Euler–Rayleigh sums for a confined well on the line

(a) A particle on the line is kept in |x| < 1, with ψ = 0 at |x| = 1. It has H = p² − λv, with ħ = 1 and v = 1 − |x|. Enclose the coupling λ₁ above which it has a negative level. Also bound the next such coupling λ₂ with the same symmetry.
(b) As in (a), with v = 1 − x⁴.

Bounds are rounded outwards (lower ones down, upper ones up). Gaps and percentages come from the rounded numbers as printed.

(a) The lowest state f is even, so work on 0 < x < 1. The wall sets f(1) = 0. The regular solution of −f″ = λvf is Σ(−λ)ᵏfₖ, with f₀ = 1, and each xⁿ in vfₖ puts xⁿ⁺²/((n + 1)(n + 2)) into fₖ₊₁. With cₖ = fₖ(1), Σ(−λ)ᵏcₖ is entire of order ½ and equals Π(1 − λ/λⱼ). Newton's identities give sₖ = Σλⱼ⁻ᵏ, and sₖ^(−1/k) < λ₁ < sₖ₋₁/sₖ.

Order 1:
  f₁ = x²/2 − x³/6
  c₁ = 1/2 − 1/6 = 1/3
  s₁ = c₁ = 1/3
so λ₁ ≥ 3.

Order 2:
  f₂ = x⁴/24 − x⁵/30 + x⁶/180
  c₂ = 1/24 − 1/30 + 1/180 = 1/72
  s₂ = c₁s₁ − 2c₂ = 1/9 − 1/36 = 1/12
so λ₁ ≥ 3.464 and λ₁ ≤ 4.

Order 3:
  f₃ = x⁶/720 − x⁷/560 + x⁸/1440 − x⁹/12960
  c₃ = 1/720 − 1/560 + 1/1440 − 1/12960 = 1/4536
  s₃ = c₁s₂ − c₂s₁ + 3c₃ = 1/36 − 1/216 + 1/1512 = 1/42
so λ₁ ≥ 3.47602 and λ₁ ≤ 3.5.

Order 4:
  f₄ = x⁸/40320 − x⁹/22680 + x¹⁰/36288 − x¹¹/142560 + x¹²/1710720
  c₄ = 1/40320 − 1/22680 + 1/36288 − 1/142560 + 1/1710720 = 1/544320
  s₄ = c₁s₃ − c₂s₂ + c₃s₁ − 4c₄ = 1/126 − 1/864 + 1/13608 − 1/136080 = 23/3360
so λ₁ ≥ 3.476585 and λ₁ ≤ 3.478261.

So 3.476585 ≤ λ₁ ≤ 3.478261, a gap of 0.048% of λ₁ itself. Numerically (uncertified) λ₁ ≈ 3.4766190. On the same scale the lower bounds 3.000000, 3.464000, 3.476020 and 3.476585 miss it by 14%, 0.36%, 0.017% and 0.00098%, and the upper bounds 4.000000, 3.500000 and 3.478261 by 15%, 0.67% and 0.047%.

Removing the first term from s₂, which works best, gives λ₂ ≥ (1/12 − 1/3.478261²)^(−1/2) ≥ 38.4, against about 44.1 (uncertified).

(b) Order 1:
  f₁ = x²/2 − x⁶/30
  c₁ = 1/2 − 1/30 = 7/15
  s₁ = c₁ = 7/15
so λ₁ ≥ 2.142.

Order 2:
  f₂ = x⁴/24 − x⁸/105 + x¹²/3960
  c₂ = 1/24 − 1/105 + 1/3960 = 449/13860
  s₂ = c₁s₁ − 2c₂ = 49/225 − 449/6930 = 589/3850
so λ₁ ≥ 2.556 and λ₁ ≤ 3.051.

Order 3:
  f₃ = x⁶/720 − 43x¹⁰/75600 + 271x¹⁴/5045040 − x¹⁸/1211760
  c₃ = 1/720 − 43/75600 + 271/5045040 − 1/1211760 = 842323/964863900
  s₃ = c₁s₂ − c₂s₁ + 3c₃ = 589/8250 − 449/29700 + 842323/321621300 = 7892464/134008875
so λ₁ ≥ 2.57023 and λ₁ ≤ 2.59762.

So 2.57023 ≤ λ₁ ≤ 2.59762, a gap of 1.1% of λ₁ itself. Numerically (uncertified) λ₁ ≈ 2.571093. On the same scale the lower bounds 2.14200, 2.55600 and 2.57023 miss it by 17%, 0.59% and 0.034%, and the upper bounds 3.05100 and 2.59762 by 19% and 1.0%.

Removing the first term from s₂, which works best, gives λ₂ ≥ (589/3850 − 1/2.59762²)^(−1/2) ≥ 14.4, against about 26.2 (uncertified).